Free energy of a spin-1/2 Heisenberg cluster of seven sites

Quantum spins a, b, c, d, e, f, g of size 1/2 have H = ΣJ S·S′ = a·c + a·d + b·c + c·f + d·e + d·f + 3 (c·d + f·g). With ħ and Boltzmann's constant 1, bound F = −T ln Z at T = 1.

Bounds are rounded outwards (lower ones down, upper ones up), and the gaps between them come from the printed numbers.

There are 2⁷ = 128 states. With X = S(S + 1) = 3/4, the means mₙ of Hⁿ over them are m₁ = 0, m₂ = ΣJ²XX′/3 = (6×(3/4)² + 2×9×(3/4)²)/3 = 9/2 and, with two triangles, acd and cdf, m₃ = (2/3)ΣΠ(JX) − ΣJ³XX′/6 = (2/3)(2×81/64) − (135/4)/6 = −63/16. Exact integer traces give the next ones as 1497/32, −3825/32, 97503/128, −1474137/512.

Adding angular momenta, c·(a + b + f) ≥ −5/4, d·(a + e + f) ≥ −5/4, 3 c·d ≥ −9/4 and 3 f·g ≥ −9/4, so H ≥ −7. Parallel spins give the ceiling 3.

Z/128 is the mean over the spectrum of φ(x) = exp(−x), whose derivatives alternate in sign. A Gauss, Radau or Lobatto rule replaces the spectrum by a few weighted nodes with the same first K moments. It fixes none, one or both of those two ends as nodes, and the others are the roots of an orthogonal polynomial. By Hermite's remainder it overestimates Z if it has a node at −7, and otherwise underestimates it.
K = 2: Radau gives (9/107) φ(−7) + (98/107) φ(9/14) ≈ 92.24 + 0.48, so F ≥ −9.382.
   Radau gives (2/3) φ(−3/2) + (1/3) φ(3) ≈ 2.988 + 0.017, so F ≤ −5.952.
K = 3: Lobatto gives (171/5410) φ(−7) + 0.6967 φ(−75/88) + (307/1130) φ(3) ≈ 34.663 + 1.634 + 0.014, so F ≥ −8.445.
   Gauss, from the roots of 8x² + 7x − 36, gives 0.3990 φ((−7 − √1201)/16) + 0.6010 φ((−7 + √1201)/16) ≈ 5.391 + 0.107, so F ≤ −6.556.
K = 4: Radau, from the roots of 14736x² − 896x − 57447, gives 0.01321 φ(−7) + 0.4776 φ(−1.944) + 0.5092 φ(2.005) ≈ 14.49 + 3.34 + 0.07, so F ≥ −7.737.
   Radau, from the roots of 912x² + 2768x − 1149, gives 0.23201 φ(−3.405) + 0.57564 φ(0.3700) + (985/5121) φ(3) ≈ 6.987 + 0.398 + 0.010, so F ≤ −6.852.
K = 5: Lobatto, from the roots of 96652x² + 180578x − 217879, gives 0.006734 φ(−7) + 0.3211 φ(−2.702) + 0.5087 φ(0.8341) + 0.1635 φ(3) ≈ 7.38 + 4.79 + 0.22 + 0.01, so F ≥ −7.370.
   Gauss, from the roots of 9456x³ + 24936x² − 76484x − 74979, gives 0.121084 φ(−4.13051) + 0.48907 φ(−0.82721) + 0.3898 φ(2.321) ≈ 7.533 + 1.118 + 0.038, so F ≤ −7.014.
K = 6: Radau, from the roots of x³ + 1.6366x² − 8.0276x − 4.0289, gives 0.002857 φ(−7) + 0.17265 φ(−3.5694) + 0.4681 φ(−0.4698) + 0.3564 φ(2.403) ≈ 3.13 + 6.13 + 0.75 + 0.03, so F ≥ −7.159.
   Radau, from the roots of x³ + 4.2913x² − 3.0677x − 10.013, gives 0.082978 φ(−4.4769) + 0.4172 φ(−1.406) + 0.3843 φ(1.591) + 0.1155 φ(3) ≈ 7.299 + 1.702 + 0.078 + 0.006, so F ≤ −7.058.

Twenty traces took <0.01 s. Gaps are relative to −T ln 128 − F, which is 2.22 at the last row's midpoint, and K = 11 is skipped.
K | F ≥ | F ≤ | gap
6 | −7.159 | −7.058 | 4.5%
7 | −7.085 | −7.066 | 0.86%
8 | −7.0715 | −7.0685 | 0.14%
9 | −7.06933 | −7.06885 | 0.022%
10 | −7.069014 | −7.068928 | 0.0039%
12 | −7.0689426 | −7.0689406 | 9.0×10⁻⁵%
For the lower bound at K = 6, the bond-by-bond floor −9 gives −7.281, and the floor −4.87 from a certified diagonalization gives −7.082.

The susceptibility has χT = tr M²e^(−H/T)/Z, with M = ΣSᶻ. The same rules bound that trace, on the spectrum weighted by M², and it is divided by the opposite bound on Z. The mean of M² over all states is ΣX/3 = 7/4, that of M²H is (2/9)ΣJXX′ = 3/2, and higher powers of H give 67/8, 75/8, 8849/128, 1927/128. With K = 12:
T | F ≥ | F ≤ | χT ≥ | χT ≤
4 | −20.001 | −20.000 | 1.400 | 1.401
2 | −10.903 | −10.902 | 1.125 | 1.126
1 | −7.069 | −7.068 | 0.815 | 0.816
1/2 | −5.731 | −5.729 | 0.659 | 0.662
1/4 | −5.33 | −5.20 | 0.35 | 0.88